Choosing N-representability conditions beyond P, Q and G: 8 electrons in 6 orbitals of the cyanate ion with its N–C bond stretched to 2.60 Å

The cyanate ion (CNO⁻, SMILES N#C[O-]), with its N–C bond stretched from 1.17 to 2.60 Å. It lies along z. Bond lengths in Å: C–O 1.21. We keep 8 electrons in 6 localized RHF/cc-pVDZ orbitals, and freeze the other 14. Filled in the mean field: 1 = πx(C–O), 2 = sp(C), 3 = px(N), 4 = py(N). Empty: 5 = πx*(C–O), 6 = pz(N).

H = Σ h_pq E_pq + ½ Σ (pq|rs)(E_pq E_rs − δ_qr E_ps), where E_pq = a_p†a_q + b_p†b_q, and a and b annihilate up and down electrons. Our bounds are for this finite model, defined by these rounded integrals, with h_pq = h_qp, (pq|rs) = (qp|rs) = (rs|pq) and all others zero. All energies are in millihartree.
h11 = −2379, h22 = −2686, h33 = −2439, h44 = −2439, h55 = −2247, h66 = −2594, h13 = −13, h15 = −136, h26 = −16, h35 = 41
(11|11) = 645, (11|22) = 357, (11|33) = 152, (11|44) = 152, (11|55) = 489, (11|66) = 154, (22|22) = 646, (22|33) = 233, (22|44) = 233, (22|55) = 521, (22|66) = 249, (33|33) = 603, (33|44) = 544, (33|55) = 202, (33|66) = 596, (44|44) = 603, (44|55) = 199, (44|66) = 596, (55|55) = 555, (55|66) = 208, (66|66) = 734
(12|12) = 16, (13|13) = 2, (15|15) = 123, (23|23) = 3, (24|24) = 3, (25|25) = 83, (26|26) = 7, (34|34) = 30, (35|35) = 16, (36|36) = 33, (45|45) = 1, (46|46) = 33, (56|56) = 2
(11|13) = −9, (11|15) = −118, (11|26) = −20, (11|35) = 39, (22|13) = 13, (22|15) = 99, (22|26) = −40, (22|35) = 38, (33|13) = −5, (33|15) = 24, (33|26) = 25, (33|35) = −64, (44|13) = −4, (44|15) = 23, (44|26) = 25, (44|35) = −55, (55|13) = 7, (55|15) = 34, (55|26) = −32, (55|35) = 43, (66|13) = −4, (66|15) = 26, (66|26) = 32, (66|35) = −63
(12|16) = −1, (12|23) = 5, (12|25) = 35, (12|56) = −3, (13|15) = 13, (13|26) = −1, (13|35) = 2, (15|26) = −8, (15|35) = 3, (16|25) = −3, (16|36) = −1, (23|25) = 13, (23|36) = 3, (23|56) = −1, (24|46) = 3, (25|36) = 1, (25|56) = −8, (26|35) = −8, (34|45) = −4, (36|56) = −5

How cheaply can we bound the energy E of the lowest singlet to within 0.7? The variational 2-RDM (two-electron reduced density matrix) lower bound, or bootstrap, is a semidefinite program. Its unknowns are the one- and two-body moments (expectation values), and it minimizes ⟨H⟩ under conditions that the true state meets. The moments that it finds, the minimizer, need not be those of any state. They can be taken real, and averaged over spin rotations and the changes of orbitals' signs that leave H unchanged. We start with the sum rules ⟨N⟩ = 8, ⟨E_pq N⟩ = 8⟨E_pq⟩ and ⟨S²⟩ = 0, and with ⟨O†O⟩ ≥ 0 for every O that removes two electrons (the P condition), adds two (Q) or moves one (G). At each step we try further conditions, going on to larger ones, up to a limit, if none gains much. We shortlist them by their results, and from that list keep the cheapest that meets the target, or else the cheapest that gains at least three quarters as much as the best.

For orbital 1, say, α1 = a1†a1, β1 = b1†b1, α1′ = 1 − α1, n1 = E11, m1 = 2 − n1, S1 is its spin, and z1, s1 and d1 project on zero, single and double occupation. A configuration lists the number of electrons in each orbital. The upper bound comes from a trial state, here the lowest singlet eigenvector, at −10853.20. Its main configurations, with their weights rounded down, are 222200 86.6%, 222002 5.5%, 220202 4.8%, 022220 1.2%, 202220 0.76%, 211211 0.39%. Numbers are computed in floating point unless they are called proved. Proved bounds are rounded outwards. Unproved energies and gains can be off by 1 in their last digit, as we round them so that they add up. Working uses the printed numbers, an expectation value given without working uses the unrounded moments, and a 0 may be a small number rounded.

Step 1. P, Q and G give −10860.37, which leaves a gap of 7.17. We show a few of the moments, rounded, in units of 10⁻⁴. We mostly pick ones that differ a lot from the trial state's, or that a test below depends on.
moment | meaning | trial state | minimizer
n5 | electrons in πx*(C–O) | 517 | 1556
m1n5 | holes in πx(C–O) times electrons in πx*(C–O) | 563 | 595
m2n5 | holes in sp(C) times electrons in πx*(C–O) | 388 | 963
m2n6 | holes in sp(C) times electrons in pz(N) | 85 | 697
S2·S6 | spin correlation of sp(C) and pz(N) | −30 | −235
S3·S5 | spin correlation of px(N) and πx*(C–O) | −36 | −622
E53 | an electron from px(N) to πx*(C–O) | 309 | 1070
Against the trial state, the minimizer changes the terms of H that move no electrons by +7.4. Among the others, it saves most on moving an electron from px(N) to πx*(C–O) (−6.7), then two electrons from sp(C) and px(N) to πx*(C–O) and pz(N) (−4.1).
With K = n5 + n6 electrons excited, ⟨K(K − 1)⟩/⟨K⟩ would be 1 for double excitations alone. It is 1.08 in the trial state and 1.44 in the minimizer, whose excitations come in larger bunches.

Erdahl's T1 condition is ⟨O†O + OO†⟩ ≥ 0 for any sum O of products of three annihilators. The three-body terms cancel. T2 is like T1, but for products of a creator followed by two annihilators. The negative eigenvalues of the whole T1 matrix, over spin orbitals, add up to −1824 in those units, with most weight on products of the orbitals 366 (16%), 466 (16%), 255 (15%) and 346 (12%). Those of T2 add up to −11923, led by 4†26 (6%), 6†45 (5%), 4†36 (4%) and 3†45 (4%).

To find the numbered tests, we scan thousands of simple inequalities at the minimizer, and pick a few that it breaks, favouring short ones with a large estimated gain. For contrast, we sometimes add one that it meets.

(1) An odd number of electrons in πx(C–O) and sp(C) leaves a net spin. With Y = m1 + m2 − 2 n5 + 1 and T = S1 − S2, Y + 2Tz is odd, so its square is at least 1, and averaging over rotations gives 3Y² + 4T² ≥ 3.
⟨Y²⟩ = ⟨1 + 3 m1 + 3 m2 + 2 z1 + 2 z2 + 8 d5 + 2 m1m2 − 4 m1n5 − 4 m2n5⟩ = 10000 + 3(304) + 3(506) + 2(139) + 2(119) + 8(256) + 2(15) − 4(595) − 4(963) = 8792
⟨T²⟩ = ⟨¾ s1 + ¾ s2 − 2 S1·S2⟩ = ¾(25) + ¾(269) − 2(−3) = 226.5
⟨3Y² + 4T² − 3⟩ = 3(8792) + 4(226.5) − 30000 = −2718, which is impossible. The trial state gives 109.

(2) This tests the amplitude for moving a pair from πx(C–O) to sp(C) with the T2 operators u = b1†a2a6 and v = b2†a1a6, writing (u,v) for ⟨u†v + vu†⟩.
(u,u) = ⟨β1′α2α6 + β1α2′α6′⟩ = ⟨½ m2 − ¼ m1m2 + ¼ m1n6 − ¼ m2n6 + ⅓ S1·S2 + ⅓ S1·S6 + ⅓ S2·S6⟩ = ½(506) − ¼(15) + ¼(34) − ¼(697) + ⅓(−3) + ⅓(−2) + ⅓(−235) = 3.5
(v,v) = ⟨α1β2′α6 + α1′β2α6′⟩ = ⟨½ m1 − ¼ m1m2 − ¼ m1n6 + ¼ m2n6 + ⅓ S1·S2 + ⅓ S1·S6 + ⅓ S2·S6⟩ = ½(304) − ¼(15) − ¼(34) + ¼(697) + ⅓(−3) + ⅓(−2) + ⅓(−235) = 234
(u,v) = ⟨−a2†b2†b1a1⟩ = ⟨−½ E21²⟩ = −½(254) = −127
For O = 2u + v, (O,O) = 4(3.5) + 234 + 4(−127) = −260, which is impossible. The trial state gives 69.

Braces limit O to some orbitals. Three sets in braces give the orbitals for each of O's three factors. Doublet or quartet limits O to that spin. We can ask that a few orbitals have a positive reduced density matrix, with only the electron numbers and spins that the other orbitals can complete. Its higher moments are new unknowns, shared with any other condition on those orbitals.
A condition's cost is its number of Lagrange multipliers: one for an equation or inequality, and r(r + 1)/2 for each spin block with r rows, which makes 2034 for P, Q and G. Its least eigenvalue is that of its matrix at the current minimizer, in the moments' units, with a row for each distinct product of operators. Its gain is the rise in the bound when we add it and solve again. A density matrix has a row for each allowed state. Higher moments are chosen to make the least eigenvalue as large as possible, even where kept conditions share them.
To search for good orbitals for a type of condition, we estimate the gains of many choices, solve with up to three of the most promising, and list the best. Other candidates may just take the orbitals of a numbered test. In all we solve with 13 conditions, and list 7.
condition | cost | least eigenvalue | gain
(1) alone | 1 | – | 1.73
(2) with any coefficients | 3 | −53 | 0.28
T1 on {4}{3,6}{3,6} | 11 | −142 | 0.47
quartet T1 on {1,2,3,4,5} | 55 | 138 | 0.00
density matrix of {3,4,6} | 91 | −22 | 3.64
density matrix of {1,2,6} | 91 | −5.5 | 0.53
T2 on {2,4,6}†{2}{4,6} | 99 | −96 | 0.48
We keep the density matrix of {3,4,6}, and the gap falls to 3.53.

Step 2.
moment | meaning | trial state | minimizer
z2 | sp(C) empty | 87 | 105
m3n5 | holes in px(N) times electrons in πx*(C–O) | 109 | 832
S2·S6 | spin correlation of sp(C) and pz(N) | −30 | −152
S3·S5 | spin correlation of px(N) and πx*(C–O) | −36 | −202
E53 | an electron from px(N) to πx*(C–O) | 309 | 975
⟨K(K − 1)⟩/⟨K⟩ is 1.34, against 1.08 in the trial state.

The negative eigenvalues of T1 add up to −563, led by 466 (17%), 255 (17%), 366 (11%) and 266 (10%). Those of T2 add up to −5250, led by 6†35 (6%), 3†26 (6%), 2†26 (4%) and 5†56 (4%).

(3) Let T = S1 + S2 + S6, the spin of πx(C–O), sp(C) and pz(N), and X = s6 − s1 − s2. If just 6 is singly occupied, X = 1 and a spin is left over, so T² ≥ ¾. Otherwise X ≤ 0. So T² ≥ ¾X.
⟨T² − ¾X⟩ = ⟨(3/2) s1 + (3/2) s2 + 2 S1·S2 + 2 S1·S6 + 2 S2·S6⟩ = (3/2)(22) + (3/2)(135) + 2(−1) + 2(−7) + 2(−152) = −84.5, which is impossible. The trial state gives 24.

(4) W = 2 S2·S6 − S2·S5 vanishes unless sp(C) has an unpaired electron. If only orbital 6 has one too, W ≥ −3/2, and if only 5 has, W ≥ −¼. If both have, W is ¼ in the quartet and −¼ ± ½√7 in the doublets. So, rounding down, W ≥ −(13/8) s2.
⟨(13/8) s2 + 2 S2·S6 − S2·S5⟩ = (13/8)(135) + 2(−152) − 12 ≈ −97, which is impossible. The trial state gives 3.2.

We solve with 11 conditions, and list 7.
condition | cost | least eigenvalue | gain
T2 on {2}†{2}{6} | 4 | −34 | 0.19
quartet T1 on {1,2,3,4} | 10 | 8566 | 0.00
density matrix of {2,6} | 15 | −8.4 | 0.20
T1 on {4}{3,5,6}{3,5,6} | 51 | −49 | 0.13
(3) for every choice of orbitals | 60 | – | 0.10
density matrix of {1,2,6} | 91 | −4.0 | 0.39
density matrix of {2,5,6} | 91 | −8.6 | 0.79
We keep the density matrix of {2,5,6}, and the gap falls to 2.74.

Step 3.
moment | meaning | trial state | minimizer
m3n5 | holes in px(N) times electrons in πx*(C–O) | 109 | 683
S3·S5 | spin correlation of px(N) and πx*(C–O) | −36 | −172
E53 | an electron from px(N) to πx*(C–O) | 309 | 891
E53n5 | an electron from px(N) to πx*(C–O), times electrons in πx*(C–O) | −4 | −119
E62E53 | electrons from sp(C) to pz(N) and from px(N) to πx*(C–O) | 1174 | 2001
⟨K(K − 1)⟩/⟨K⟩ is 1.27, against 1.08 in the trial state.

The negative eigenvalues of T1 add up to −427, led by 255 (18%), 466 (13%), 155 (12%) and 356 (9%). Those of T2 add up to −3874, led by 3†16 (7%), 6†35 (4%), 1†25 (4%) and 3†15 (3%).

(5) This tests the amplitude for moving an electron from px(N) to πx*(C–O) with the T2 operators u = b3†a3a5 and v = b5†a3a5.
(u,u) = ⟨α3β3′α5 + α3′β3α5′⟩ = ⟨½ m3 − z3 + ⅔ S3·S5⟩ = ½(1281) − 522 + ⅔(−172) ≈ 3.8
(v,v) = ⟨α3α5β5′ + α3′α5′β5⟩ = ⟨½ n5 − d5 + ⅔ S3·S5⟩ = ½(764) − 255 + ⅔(−172) ≈ 12.3
(u,v) = ⟨b5†b3α3′ − b5†b3α5⟩ = ⟨−½ E53n5 + ½ E53m3⟩ = −½(−119) + ½(−61) = 29
For O = u − v, (O,O) = 3.8 + 12.3 − 2(29) ≈ −42, which is impossible. The trial state gives 7.7. Mixing in 42/49.7 ≈ 85% of the trial state would repair it, so alone it can close at most that much of the gap.

(6) An orbital that is empty or doubly occupied acts as a spin ½ (Anderson's pseudospin), which adding a pair flips. W = ¼[(n1 − 1)(n2 − 1) + (E12² + E21²)] is a product of the pseudospins of πx(C–O) and sp(C). It is ¼ or −¾ if neither is singly occupied, and otherwise 0. So W ≤ ¼(1 − s2).
⟨¼(1 − s2) − W⟩ = ⟨¼ m1 + ½ z2 − ¼ m1m2 − ½ E21²⟩ = ¼(320) + ½(96) − ¼(31) − ½(235) = 2.75, so it holds. The trial state gives 6.

T2′ extends T2 by letting each of its two squares add its own single annihilators, on any of the same orbitals, to O.
We solve with 22 conditions, and list 11.
condition | cost | least eigenvalue | gain
(5) alone | 1 | – | 0.03
T2 on {3,5}†{3}{5} | 13 | −21 | 0.03
(6) for every choice of orbitals | 30 | – | 0.00
T2 on {3,5} | 39 | −21 | 0.03
quartet T1 on {1,2,3,4,5} | 55 | 58 | 0.00
T2′ on {3,5} | 81 | −21 | 0.03
density matrix of {1,2,6} | 91 | −1.0 | 0.05
density matrix of {1,3,5} | 91 | −5.9 | 0.29
T1 on {4}{3,6}{1,3,5,6} | 93 | −22 | 0.06
T1 on {1,2,3,5} | 220 | −41 | 0.83
T2 on {1,3,5}†{3,5}{5,6} | 276 | −21 | 0.09
The last addition has cut the gain of the density matrix of {1,2,6} from 0.39 to 0.05. We keep T1 on {1,2,3,5}, and the gap falls to 1.91.

Step 4.
moment | meaning | trial state | minimizer
m3n5 | holes in px(N) times electrons in πx*(C–O) | 109 | 602
n5n6 | electrons in πx*(C–O) times electrons in pz(N) | 159 | 594
S3·S5 | spin correlation of px(N) and πx*(C–O) | −36 | −96
E53 | an electron from px(N) to πx*(C–O) | 309 | 804
E53n6 | an electron from px(N) to πx*(C–O), times electrons in pz(N) | 205 | 540
Against the trial state, the minimizer changes the terms of H that move no electrons by +4.20. Among the others, it saves most on moving an electron from px(N) to πx*(C–O) (−2.90), then two electrons from sp(C) and px(N) to πx*(C–O) and pz(N) (−0.93).
⟨K(K − 1)⟩/⟨K⟩ is 1.30, against 1.08 in the trial state.

The negative eigenvalues of T1 add up to −281, led by 155 (16%), 346 (16%), 356 (12%) and 466 (9%). Those of T2 add up to −3638, led by 3†16 (8%), 5†56 (4%), 6†36 (4%) and 3†36 (4%).

(7) This tests the amplitude for moving an electron from px(N) to πx*(C–O) with the T2 operators u = b5†a3a5, v = b3†a3a5, w = b5†a1a5 and x = b6†a5a6.
(u,u) = ⟨α3α5β5′ + α3′α5′β5⟩ = ⟨½ n5 − d5 + ⅔ S3·S5⟩ = 8
(v,v) = ⟨α3β3′α5 + α3′β3α5′⟩ = ⟨½ m3 − z3 + ⅔ S3·S5⟩ = 6
(w,w) = ⟨α1α5β5′ + α1′α5′β5⟩ = ⟨½ n5 − d5 + ⅔ S1·S5⟩ = 66
(x,x) = ⟨α5α6β6′ + α5′α6′β6⟩ = ⟨½ n6 − d6 + ⅔ S5·S6⟩ = 51
(u,v) = ⟨b5†b3α3′ − b5†b3α5⟩ = ⟨−½ E53n5 + ½ E53m3⟩ = 26
(u,w) = ⟨a3†a1α5 − a3†a1β5⟩ = ⟨−⅙ E31n5 − ⅓ E51E35⟩ = −18
(u,x) = ⟨a6†b5†b6a3⟩ = ⟨⅙ E53n6 + ⅓ E63E56⟩ = 36
(v,w) = ⟨−a3†b5†b3a1⟩ = ⟨⅙ E51m3 − ⅓ E53E31⟩ = 1
(v,x) = ⟨a3†b6†b3a6⟩ = ⟨−⅔ S3·S6⟩ = −5
(w,x) = ⟨a6†b5†b6a1⟩ = ⟨⅙ E51n6 + ⅓ E61E56⟩ = 9
For O = 3u − 2v + w − x, (O,O) = 9(8) + 4(6) + 66 + 51 − 12(26) + 6(−18) − 6(36) − 4(1) + 4(−5) − 2(9) = −465, which is impossible. The trial state gives 46.

We solve with 21 conditions, and list 11.
condition | cost | least eigenvalue | gain
(7) alone | 1 | – | 0.04
T1 on {4}{3,5,6}{3,5,6} | 51 | −27 | 0.04
density matrix of {3,5,6} | 91 | −8.5 | 0.44
density matrix of {1,3,5} | 91 | −6.2 | 0.27
density matrices of {1,3,5} and {1,3,6} | 182 | −7.5 | 0.38
quartet T1 | 210 | 1.6 | 0.00
T2 on {3,5,6}†{5}{1,3,6} | 216 | −34 | 0.04
T1 on {3,4,5,6} | 220 | −27 | 0.04
density matrix of {1,2,3,5} | 507 | −4.0 | 1.19
T2′ on {1,3,5} | 606 | −24 | 0.08
T2 on {1,2,5}†{3,5}{2,3,6} | 681 | −31 | 0.13
We keep the density matrix of {1,2,3,5}, and the gap falls to 0.72.

Step 5. The unit is now 10⁻⁵.
moment | meaning | trial state | minimizer
n6 | electrons in pz(N) | 21993 | 23102
m3n5 | holes in px(N) times electrons in πx*(C–O) | 1094 | 1791
E62 | an electron from sp(C) to pz(N) | 1857 | 2363
E12E65 | electrons from sp(C) to πx(C–O) and from πx*(C–O) to pz(N) | 218 | 423
E21E63 | electrons from πx(C–O) to sp(C) and from px(N) to pz(N) | −67 | −326

The negative eigenvalues of T1 add up to −1251, led by 466 (22%), 356 (15%), 255 (12%) and 366 (11%). Those of T2 add up to −12517, led by 5†56 (7%), 3†36 (7%), 5†35 (3%) and 4†36 (3%).

(8) This tests the amplitude for moving a pair from πx(C–O) to sp(C) with the T2 operators u = b1†a2a6, v = b1†a1a5, w = b2†a1a6 and x = b2†a2a3.
(u,u) = ⟨β1′α2α6 + β1α2′α6′⟩ = ⟨½ m2 − ¼ m1m2 + ¼ m1n6 − ¼ m2n6 + ⅓ S1·S2 + ⅓ S1·S6 + ⅓ S2·S6⟩ = 857
(v,v) = ⟨α1β1′α5 + α1′β1α5′⟩ = ⟨½ m1 − z1 + ⅔ S1·S5⟩ = 22
(w,w) = ⟨α1β2′α6 + α1′β2α6′⟩ = ⟨½ m1 − ¼ m1m2 − ¼ m1n6 + ¼ m2n6 + ⅓ S1·S2 + ⅓ S1·S6 + ⅓ S2·S6⟩ = 1538
(x,x) = ⟨α2β2′α3 + α2′β2α3′⟩ = ⟨½ m2 − z2 + ⅔ S2·S3⟩ = 187
(u,v) = ⟨a2†a6†a5a1⟩ = ⟨⅙ E21E65 − ⅙ E61E25⟩ = 26
(u,w) = ⟨−a2†b2†b1a1⟩ = ⟨−½ E21²⟩ = −1120
(u,x) = ⟨−a6†b2†b1a3⟩ = ⟨−⅓ E21E63 − ⅙ E61E23⟩ = 113
(v,w) = ⟨−a6†b1†b2a5⟩ = ⟨−⅓ E12E65 − ⅙ E62E15⟩ = −105
(v,x) = 0
(w,x) = ⟨a1†a6†a3a2⟩ = ⟨⅙ E12E63 − ⅙ E62E13⟩ = 28
For O = 4u + 3v + 3w − 2x, (O,O) = 16(857) + 9(22) + 9(1538) + 4(187) + 24(26) + 24(−1120) − 16(113) + 18(−105) − 12(0) − 12(28) = −1790, which is impossible. The trial state gives 676.

We solve with 10 conditions, and list 8.
condition | cost | least eigenvalue | gain
(8) with any coefficients | 10 | −48 | 0.01
density matrix of {3,5,6} | 91 | −4.8 | 0.15
T1 on {4}{3,5,6}{1,3,5,6} | 141 | −123 | 0.05
quartet T1 | 210 | 102 | 0.00
density matrices of {2,3,6}, {2,4,6} and {3,4,5} | 273 | −14 | 0.18
T2 on {1,2}†{1,2}{3,5,6} | 378 | −53 | 0.02
density matrix of {2,3,5,6} | 507 | −22 | 0.52
T2 on {2,3,5}†{3,5}{2,3,6} | 681 | −188 | 0.13
We keep the density matrix of {3,5,6}, and the gap falls to 0.57.

These five additions cost 1000, and meet the target. Leaving out each addition in turn would lose 0.18, 0.30, 0.00, 0.90 and 0.15. So T1 on {1,2,3,5}, the costliest that the target can spare, could now be dropped, which would save 220 and leave a gap of 0.57. For comparison, P, Q and G would leave 2.60 with all of T1 at a cost of 2695, or 1.01 with all of T2′ at a cost of 30201.

For the conditions that we kept, the Lagrange multipliers write H as a constant plus terms with nonnegative expectation values (a sum-of-squares certificate, too long to print). Rounding them and the trial state, checking in exact arithmetic and rounding the result outwards proves −10853.78 ≤ E ≤ −10853.20.
Evaluating the certificate in the trial state shows where the remaining gap is, rounded so as to add up: 0.01 in P, 0.09 in Q, 0.35 in G, 0.01 in the density matrix of {3,4,6}, 0.04 in the density matrix of {2,5,6}, 0.04 in the density matrix of {1,2,3,5} and 0.03 in the density matrix of {3,5,6}. The other condition has under 0.01.